Lower bounds from smaller clusters, for a biexciton on an ionized donor with hole mass 1.5 and electron mass 1 in a plane

Five point charges move in a continuous plane, with H = Σ pᵢ²/2mᵢ + Σᵢ<ⱼ qᵢqⱼ/rᵢⱼ and ħ = 1. Particles 1 to 5 have charges +1, +1, +1, −1, −1 and masses ∞, 1.5, 1.5, 1, 1. E is the bottom of the spectrum, with identical particles symmetric in space. Labels such as 14 name groups of particles. Bound E by splitting H.

Bounds are rounded outwards (lower ones down, upper ones up). Gaps, and percentages of them, come from the printed numbers.

If H is split into pieces, E is at least the sum of their ground energies. An attraction −g/r with kinetic energy νk²/2, where the momentum k is conjugate to the separation, has the ground energy −2g²/ν. An isolated pair has ν = 1/mᵢ + 1/mⱼ:
attracting pairs | g | ν | energy alone
14, 15 | 1 | 1 | −2
24, 25, 34, 35 | 1 | 5/3 | −1.2

Drop the repulsions (12, 13, 23, 45) and divide each particle's kinetic energy equally among its attractions. Rounded down, the pairs get ν₁₄ = ν₁₅ = 1/3; ν₂₄ = ν₂₅ = ν₃₄ = ν₃₅ = 2/3, so E ≥ −2[2 × 1/(1/3) + 4 × 1/(2/3)] = −24.000. Better, particle 2 gives 0.5 to 24 and 0.5 to 25; 3 gives 0.5 to 34 and 0.5 to 35; 4 gives 0.56 to 14, 0.22 to 24 and 0.22 to 34; 5 gives 0.56 to 15, 0.22 to 25 and 0.22 to 35. Then ν₁₄ = ν₁₅ = 0.56; ν₂₄ = ν₂₅ = ν₃₄ = ν₃₅ = 0.5533, and E ≥ −2[2 × 1/0.56 + 4 × 1/0.5533] ≥ −21.602.

Any combination Σcₙpₙ with cⱼ − cᵢ = 1 (and c₁ = 0) is conjugate to the separation of i and j. A semidefinite program picks
k₁₄ = 0.231p₂ + 0.231p₃ + p₄ + 0.089p₅, ν₁₄ = 0.662
k₁₅ = 0.231p₂ + 0.231p₃ + 0.089p₄ + p₅, ν₁₅ = 0.662
k₂₄ = −0.576p₂ + 0.034p₃ + 0.424p₄ − 0.078p₅, ν₂₄ = 0.891
k₂₅ = −0.576p₂ + 0.034p₃ − 0.078p₄ + 0.424p₅, ν₂₅ = 0.891
k₃₄ = 0.034p₂ − 0.576p₃ + 0.424p₄ − 0.078p₅, ν₃₄ = 0.891
k₃₅ = 0.034p₂ − 0.576p₃ − 0.078p₄ + 0.424p₅, ν₃₅ = 0.891
To three decimals, Σνk² is 0.664p₂² + 0.664p₃² + 0.998p₄² + 0.998p₅² + 0.002p₂·p₃ − 0.001p₂·p₄ − 0.001p₂·p₅ − 0.001p₃·p₄ − 0.001p₃·p₅, and twice the kinetic energy is 0.667p₂² + 0.667p₃² + p₄² + p₅². Unrounded, the latter minus the former is positive semidefinite. So E ≥ −2[2 × 1/0.662 + 4 × 1/0.891] ≥ −15.021.

A triple can also keep part of a repulsion. Each takes a positive part of the kinetic form, which fixes its three ν (rounded here, with their shares of the isolated values; the rest of each is spent in triples that lack that pair). Its energy is at least inf (hφ)/φ for its Hamiltonian h and any φ > 0 (Barta). Here log φ is a polynomial of 255 terms in compactified distances, and Bernstein expansions verify the infimum. With optimized shares:
145: potential −0.4/r₁₄ − 0.4/r₁₅ + 0.49/r₄₅, with ν₁₄ = 0.2945 (29%), ν₁₅ = 0.2945 (29%), ν₄₅ = 0.2962 (15%). Its pair 14 alone would have −1.087, and the triple is above −1.1079.
245 (and likewise 345): potential −0.17/r₂₄ − 0.17/r₂₅ + 0.255/r₄₅, with ν₂₄ = 0.2287 (14%), ν₂₅ = 0.2287 (14%), ν₄₅ = 0.0021 (0.11%). Its pair 24 alone would have −0.2527, and the triple is above −0.2540.
124 (and likewise 125, 134, 135): potential −0.3/r₁₄ − 0.46/r₂₄ + 0.5/r₁₂, with ν₁₄ = 0.2795 (28%), ν₂₄ = 0.5912 (35%), ν₁₂ = 0.0807 (12%). Its pair 24 alone would have −0.7158, and the triple is above −0.7269.
234 (and likewise 235): potential −0.37/r₂₄ − 0.37/r₃₄ + 0.5/r₂₃, with ν₂₄ = 0.4344 (26%), ν₃₄ = 0.4344 (26%), ν₂₃ = 0.0913 (6.8%). Its pair 24 alone would have −0.6303, and the triple is above −0.6376.
So E ≥ −1.1079 − 2 × 0.2540 − 4 × 0.7269 − 2 × 0.6376 ≥ −5.799.

From above, 300 correlated Gaussians give E ≤ −3.860, in ball arithmetic. Relative to that energy:
pieces | E ≥ | gap | seconds
pairs, equal shares | −24.000 | 522% | –
pairs, tuned shares | −21.602 | 460% | –
pairs, mixed momenta | −15.021 | 289% | 0.02
triples | −5.799 | 50% | 100
Thus −5.799 ≤ E ≤ −3.860, from the row for triples. Triples close 83% of the gap that pairs leave.

The rest is uncertified. The triples' own trial energies add up to −5.722, so up to about 4.0% of their gap comes from bounding them, and the rest from the splitting. With the repulsions dropped, the best triples would give about −14.2. In the Gaussian state the repulsion is 2.42 (12, 13), 0.822 (23) and 1.50 (45), or 42% of the pairs' gap of 11.161. Each triple's mean in that state exceeds its bound. The last column is the loss, relative to |E|, of the best splitting without that triple and its copies.
triple | mean | excess, over all copies | loss without it
145 | −0.8832 | 0.2247 | 12%
245 (×2) | −0.0233 | 0.4614 | 12%
124 (×4) | −0.5381 | 0.7552 | 88%
234 (×2) | −0.3892 | 0.4968 | 21%

The relaxations' optimal ⟨1/r⟩, beside the Gaussian state's:
pairs | coupling | pairs' optimum | triples' optimum | Gaussians
12, 13 | +1 | dropped | 0.93 | 1.21
14, 15 | −1 | 6.04 | 3.2 | 3.00
23 | +1 | dropped | 0.49 | 0.822
24, 25, 34, 35 | −1 | 4.49 | 2.0 | 1.61
45 | +1 | dropped | 0.75 | 1.50